Is there a gap in a chain of 3 species with biased exchange?

Each site of an infinite chain has the states |0⟩, |1⟩, |2⟩, and H = Σhᵢ, where hᵢ acts on 2 consecutive sites as P₁ + 3P₂ + 3P₃, with orthogonal projectors on
P₁: |01⟩ − 2|10⟩
P₂: |02⟩ − 2|20⟩
P₃: |12⟩ − 2|21⟩
Bound Δ, the infimum of the positive spectrum over all finite defects and domain walls between zero-energy states.

All bounds are rounded outwards (lower ones down, upper ones up). The percentage after “at least” comes from the printed bounds, and is rounded down.

The moves conserve the counts N(1) and N(2). Up to period 3, the repeating patterns on which no term acts are 0, 1 and 2.

Upper bounds. H maps a finite defect in such patterns only to other shapes and positions of it, and any positive level among these is at least Δ (z is the Bloch phase per step, tried at ±1). A search of hundreds of defects for low levels gave these examples:
- …000 2 000… only hops, in steps of 1. On it 5H = 15 − 6z − 6z⁻¹. At z = 1 this is 3/5.
- …000 1 000… only hops, in steps of 1. On it 5H = 5 − 2z − 2z⁻¹. At z = 1 this is 1/5.

On 3 sites, h₁+h₂ splits the strings on which it acts into connected classes:
001 010 100 (and 1 more with this spectrum): [[1,−2,0], [−2,5,−2], [0,−2,4]]/5, eigenvalues 0, 3/5, 7/5
002 020 200 (and 3 more with this spectrum): [[3,−6,0], [−6,15,−6], [0,−6,12]]/5, eigenvalues 0, 9/5, 21/5
012 021 102 120 201 210: [[4,−6,−2,0,0,0], [−6,15,0,0,−6,0], [−2,0,7,−6,0,0], [0,0,−6,15,0,−6], [0,−6,0,0,13,−2], [0,0,0,−6,−2,16]]/5, characteristic polynomial x(5x − 9)(5x − 21)(25x³ − 200x² + 439x − 228), eigenvalues 0, 0.754, 9/5, 2.61, 21/5, …

Lower bounds. Let εₘ be the least nonzero level of m consecutive terms with open ends. Terms more than 1 apart commute, so their products are ≥ 0, and ‖h‖ ≤ 3. Squaring the block and adding its translates, as Knabe did, then gives Δ ≥ (mεₘ − 3)/(m − 1), which no length below makes positive. A semidefinite program also finds a γ for which H² − γH splits into positive m-term pieces and positive distant products, so Δ ≥ γ.
m | largest matrix | εₘ ≥ | in the class of | unknowns in the program | γ | seconds
2 | 6 | 3/5 | 001 | 3 | 0.199999 | 0.03
3 | 12 | 0.4343 | 0001 | – | not run | 0.01
4 | 30 | 0.3527 | 00001 | – | not run | 0.02
5 | 90 | 0.3071 | 000001 | – | not run | 0.06
6 | 210 | 0.2792 | 0000001 | – | not run | 0.2

A short certificate, checked exactly, is M = {h₁,h₂} + ΣᵢΣ_P aᵢ(P) g(P) Pᵢ ≥ 0, where h = Σg(P) P:
projector | g | a₁, a₂ | g − Σa
P₁ | 1 | 2/5, 2/5 | 1/5
P₂, P₃ | 3 | 3/2, 13/10 | 1/5
The anticommutators have total weight 1 at distance 1, as in H², and farther terms commute and have products ≥ 0. So the translates of M add up to at most H² − (1/5)H, and Δ ≥ 1/5. On each class of connected states on which a term acts, M is
001 010 100 (and 1 more with this spectrum): [[2,−6,4], [−6,18,−12], [4,−12,8]]/25, eigenvalues 0 (×2), 28/25
002 020 200 (and 3 more with this spectrum): [[39,−114,72], [−114,345,−234], [72,−234,180]]/50, characteristic polynomial x(2500x² − 28200x + 9639), eigenvalues 0, 0.353, 10.9
012 021 102 120 201 210: [[55,−126,−32,24,72,0], [−126,345,24,0,−246,24], [−32,24,103,−162,0,72], [24,0,−162,345,24,−282], [72,−246,0,24,232,−104], [0,24,72,−282,−104,388]]/50, eigenvalues 0, 0.00567, 0.353, 3.34, 10.9, …

The certificate meets the last defect's level, so Δ = 1/5 exactly. The level ε₆ exceeds Δ by at least 39%.